Is there a complete gap above band 2 of a hexagonal lattice with plane group p6mm?

An atom in the infinite continuum has H = −∇² + V with

V = 2 [cos x + cos y + cos(x − y)] + [cos 2x + cos 2y + cos(2x − 2y)] − 0.4 [cos(4x − 3y) + cos(4x − y) + cos(3x − 4y) + cos(3x + y) + cos(x − 4y) + cos(x + 3y)].

The coordinates are the phases bᵢ·r of the cell's reciprocal basis, so ∇² = ∂x² + ∂x∂y + ∂y², with energies in units of ħ²b₁²/2m. Reciprocal vectors G = (h, j) have integer entries, and |G|² = h² + hj + j². Bound Δ = min E₃(k) − max E₂(k), over the whole Brillouin zone of the primitive cell.

Bounds are rounded outwards (lower ones down, upper ones up), and squared distances are rounded up. Percentages and bounds on Δ come from the printed numbers, unless marked “before rounding” or “by slope”.

Term by term V ≥ −(2×3 + 1×3 + 0.4×6) = −11.4, and subdividing the cell proves V ≥ v = −4.12. Treated as separate oscillators (uncertified), the wells give no gap above band 2, to the digits shown.

well at (in units of π) | per primitive cell | V | curvatures κ | quanta √(2κ) | lowest level
(0.41, 1.21) | 6 | −4.11 | 8.88, 10.1 | 4.21, 4.49 | 0.24
(0, 0) | 1 | 6.60 | 6.60, 6.60 | 3.63, 3.63 | 10.23

Symmetry and time reversal leave 1/12 of the zone, a triangle with corners Γ = (0, 0), M = (1/2, 0) and K = (1/3, 1/3), where |k|² ≤ 1/3. Plane waves up to a cutoff give upper bounds. On the rest H(k) ≥ d(G) = (|G| − |k|max)² − 4.12. If every d exceeds 0, subtracting Σ V|G⟩⟨G|V/(d) over them (Schur) gives a lower matrix, whose levels below 0 are lower bounds at every k. Where a coarse search puts the edges, the two matrices give:

G² up to | waves | least d | E₂ at Γ | E₃ at K
3 | 13 | (√4 − 0.577)² − 4.12 ≈ −2.1 | ≤ −1.49, no lower bound | ≤ 0.13, no lower bound
4 | 19 | (√7 − 0.577)² − 4.12 ≈ 0.2 | [−34.91, −1.71] | [−26.79, 0.07]
13 | 55 | (√16 − 0.577)² − 4.12 ≈ 7.6 | [−1.793, −1.768] | [−0.203, −0.190]
27 | 97 | (√28 − 0.577)² − 4.12 ≈ 18.1 | [−1.78129, −1.78065] | [−0.1983, −0.1967]
49 | 187 | (√52 − 0.577)² − 4.12 ≈ 39.9 | [−1.78108, −1.78106] | [−0.19785, −0.19784]

With 187 waves, the symmetry points and corners show that Δ ≤ −0.19 + 1.79 = 1.6:

k | levels for V = 0 | lower bands, roughly | E₂ | E₃
Γ | 0, 1 (×6) | −1.9 | [−1.79, −1.78] | [−0.09, −0.08]
M | 1/4 (×2), 3/4 (×2) | −1.9 | [−1.84, −1.83] | [−0.16, −0.15]
K | 1/3 (×3) | −1.9 | [−1.87, −1.86] | [−0.20, −0.19]

In between, use that H(k) − |k|² is affine in k. Cut the domain into six cells and freeze the two lowest states of each centre. Their top Ritz value is at least E₂ and convex in k, so the corners prove E₂ ≤ −1.77:

corners | top Ritz value there
Γ, (1/8, 0), (1/24, 1/24) | −1.77, −1.78, −1.78
(1/24, 1/24), (1/8, 0), (1/12, 1/12) | −1.78, −1.78, −1.78
(1/12, 1/12), (1/4, 0), (1/6, 1/6) | −1.78, −1.79, −1.80
(1/8, 0), (1/4, 0), (1/12, 1/12) | −1.78, −1.79, −1.78
(1/6, 1/6), M, K | −1.78, −1.80, −1.83
(1/4, 0), M, (1/6, 1/6) | −1.79, −1.81, −1.78

For E₃, cut the domain afresh, and in each cell add to the lower matrix a large multiple of the projector on the centre's two lowest states. That has rank two, so the least eigenvalue μ is still at most E₃. For any point c, μ − |k − c|² is concave in k, so its least value at the corners bounds the whole cell. With rounded entries this gives E₃ ≥ −0.22:

corners | μ there | c | squared distance to c | least difference
Γ, (1/4, 0), (1/6, 1/6) | −0.13, −0.13, −0.16 | (0.11, 0.11) | 0.04, 0.02, 0.01 | −0.17
(1/6, 1/6), (1/3, 1/12), (1/4, 1/4) | −0.15, −0.17, −0.19 | (1/4, 1/4) | 0.03, 0.03, 0 | −0.20
(1/4, 0), M, (1/6, 1/6) | −0.13, −0.17, −0.17 | (0.33, 0.08) | 0.02, 0.03, 0.03 | −0.20
(1/4, 1/4), (1/3, 1/12), K | −0.19, −0.18, −0.21 | (0.33, 0.27) | 0.01, 0.04, 0.01 | −0.22
(1/3, 1/12), (5/12, 1/6), K | −0.17, −0.19, −0.21 | (0.33, 0.29) | 0.05, 0.02, 0.01 | −0.22
(1/3, 1/12), M, (5/12, 1/6) | −0.16, −0.17, −0.19 | (0.42, 0.16) | 0.03, 0.02, 0.01 | −0.20

Conversely, E₂ ≥ −1.781072 at Γ and E₃ ≤ −0.197843 at K, so Δ ≤ 1.583229. The slack is the distance to that, as a share of its size. Now bisect the worst cell repeatedly, each half keeping its parent's bound if that is better. Here the corner values and distances aren't rounded. For comparison, the last column uses only that √(E + 4.12) has slope at most 1 in k, with at least as many cells.

cells | max E₂ ≤ | min E₃ ≥ | Δ ≥ | slack | time | Δ ≥, by slope
1 + 1 | −1.63 | −0.32 | 1.31 | 17% | 24 ms | −0.77
6 + 6 | −1.775 | −0.212 | 1.563 | 1.3% | 0.2 s | 0.49
24 + 24 | −1.781067 | −0.197869 | 1.583198 | 0.0020% | 0.8 s | 1.09

So 1.583198 ≤ Δ ≤ 1.583229, and the gap is complete. Before rounding, the cutoff's uncertainty in the two levels behind the upper bound makes up 23% of this interval. Discarding the cells whose bounds rule them out puts the maximum within 0.0091 of Γ and the minimum within 0.0091 of K, up to symmetry, so the gap is indirect.

The same proof at other depths gives:

V scaled by | max E₂ | min E₃ | Δ
0.25 | [0.35, 0.36] | [0.51, 0.52] | [0.15, 0.17]
0.5 | [−0.34, −0.33] | [0.39, 0.40] | [0.72, 0.74]
0.75 | [−1.05, −1.04] | [0.14, 0.15] | [1.18, 1.20]
1 | [−1.781072, −1.781067] | [−0.197869, −0.197843] | [1.583198, 1.583229]